Weighted Anderson clusters for the spin-½ Heisenberg comb with two-spin teeth

Each cell n ∈ ℤ has spins aₙ, bₙ and cₙ of length ½ (ħ = 1), and

H = Σₙ [−aₙ·aₙ₊₁ + 1.5 aₙ·bₙ + bₙ·cₙ].

Bound the ground-state energy per cell, e, by sharing each coupling among its copies in a finite cluster, equally and then optimally.

Gaps and percentage ranges come from the printed, rounded bounds, and the ranges are rounded outwards (lower ends down, upper ends up).

If the translates of K add up to H, then e is at least K's lowest level. All bounds are verified and rounded outwards. On the consecutive sites a₁, b₁, c₁, a₂ (written a₁…a₂), equal shares give

K = −a₁·a₂ + (3/2) a₁·b₁ + b₁·c₁.

For total spin 1, with a₁ + b₁ and a₁ + b₁ + c₁ of lengths (0, ½), (1, ½) or (1, 3/2), the matrix is [[−9/8, √3/3, √6/6], [√3/3, −7/24, √2/6], [√6/6, √2/6, 25/24]]. The sectors of K begin at −1.125 for total spin 0 (2 multiplets), −(1 + 4√7)/8 ≈ −1.448 for 1 (3) and 0.375 for 2 (1). So e ≥ −1.448.

On a₁…b₂, equal shares give

K = −a₁·a₂ + (3/4) (a₁·b₁ + a₂·b₂) + b₁·c₁.

The sectors of K begin at −1.5681 for total spin ½ (5 multiplets), −0.926 for 3/2 (4) and 0.375 for 5/2 (1). So e ≥ −1.569.

The lowest multiplet has ⟨a₁·b₁⟩ = −0.34 and ⟨a₂·b₂⟩ = −0.68. To first order, moving part of a positive coupling to a copy with a higher mean raises the level. Optimizing and rounding gives

K = −a₁·a₂ + 1.45 a₁·b₁ + 0.05 a₂·b₂ + b₁·c₁.

The sectors of K begin at −1.446 for total spin ½, −1.408 for 3/2 and 0.375 for 5/2. So e ≥ −1.446.

Matrix-product states of bond dimension χ give e ≤ −1.384 (χ = 2), −1.3982 (χ = 4) and −1.3986 (χ = 8 to 48). For 13 of the 28 clusters tried, picked by their results, the table has the lower bound with equal shares, that level's total spin, and the bound with optimized shares. A gap is the distance to −1.3986 as a fraction of |e| ≈ 1.3986.

cluster | spins | states | equal shares | total spin | gap | optimized | gap | time
a₁…a₂ | 4 | 16 | −1.448 | 1 | 3.5% | −1.448 | 3.5% | 0.01 s
a₁…b₂ | 5 | 32 | −1.569 | ½ | 12% | −1.446 | 3.4% | 0.03 s
a₁…c₂ | 6 | 64 | −1.421 | 1 | 1.6% | −1.421 | 1.6% | 0.02 s
a₁…a₃ | 7 | 128 | −1.426 | 3/2 | 2.0% | −1.417 | 1.3% | 0.03 s
a₁…b₃ | 8 | 256 | −1.500 | 1 | 7.3% | −1.416 | 1.2% | 0.09 s
a₁…c₃ | 9 | 512 | −1.411 | 3/2 | 0.89% | −1.4068 | 0.59% | 0.1 s
a₁…a₄ | 10 | 1024 | −1.418 | 2 | 1.4% | −1.4067 | 0.58% | 0.3 s
b₁…b₄ | 10 | 1024 | −1.584 | 1 | 13% | −1.416 | 1.2% | 0.3 s
c₁…c₄ | 10 | 1024 | −1.411 | degenerate | 0.89% | −1.4068 | 0.59% | 0.2 s
a₁…b₄ | 11 | 2048 | −1.473 | 3/2 | 5.3% | −1.4063 | 0.55% | 0.5 s
a₁…c₄ | 12 | 4096 | −1.4075 | 2 | 0.64% | −1.4030 | 0.31% | 2 s
c₁…c₅ | 13 | 8192 | −1.4075 | degenerate | 0.64% | −1.4030 | 0.31% | 2 s
a₁…b₅ | 14 | 16384 | −1.457 | 2 | 4.2% | −1.4029 | 0.31% | 7 s

So −1.4029 ≤ e ≤ −1.3986. The lower bound comes from the row a₁…b₅, by a separate certificate that is not printed. Optimized, a₁…c₃ already beats the −1.4075 of twelve spins with equal shares. The cluster b₁…b₄, which cuts a₁·a₂, a₁·b₁ on the left and a₄·a₅, b₄·c₄ on the right, leaves an optimized gap of 0.0174, which is 2.1 times the 0.0081 of a₁…a₄, which cuts a₀·a₁ on the left and a₄·a₅, a₄·b₄ on the right. On a₁…b₄ optimizing gains 0.0667. With the rest kept equal, reweighting aₙ·aₙ₊₁ alone recovers 6% of the unrounded gain; aₙ·bₙ alone, 90%; bₙ·cₙ alone, 0.5% (separate gains need not add up).

On a₁…b₅, the rounded shares below, listed from left to right, prove e ≥ −1.4032. This cluster's −1.4029 in the table above uses the shares before rounding. At the optimum, some state of the lowest level gives all copies of a term one mean. The means are uncertified.

term | copies' means at equal shares | new shares | common mean at the optimum | trial state
aₙ·aₙ₊₁ | 0.18, 0.19, 0.18, 0.13 | −0.25, −0.45, −0.28, −0.02 | 0.162 | 0.157
aₙ·bₙ | −0.50, −0.45, −0.45, −0.47, −0.72 | 0.16, 0.56, 0.58, 0.2, 0 | −0.532 | −0.530
bₙ·cₙ | −0.49, −0.53, −0.53, −0.51 | 0.11, 0.37, 0.39, 0.13 | −0.443 | −0.446

The classical energy is −0.875, so fluctuations deepen it by 59.8 to 60.4%. Linear spin-wave theory gives −1.3127, above [−1.4029, −1.3986].

With coupling J on bₙ·cₙ, the cluster a₁…b₂ has these rounded best shares. The upper bounds use χ ≤ 16.

J | equal-share bound | shares of aₙ·bₙ | e ≥ | e ≤
0.25 | −1.236 | 1.25, 0.25 | −1.229 | −1.189
0.5 | −1.306 | 1.25, 0.25 | −1.273 | −1.228
1.5 | −1.901 | 1.5, 0 | −1.694 | −1.658
2 | −2.255 | 1.5, 0 | −1.991 | −1.965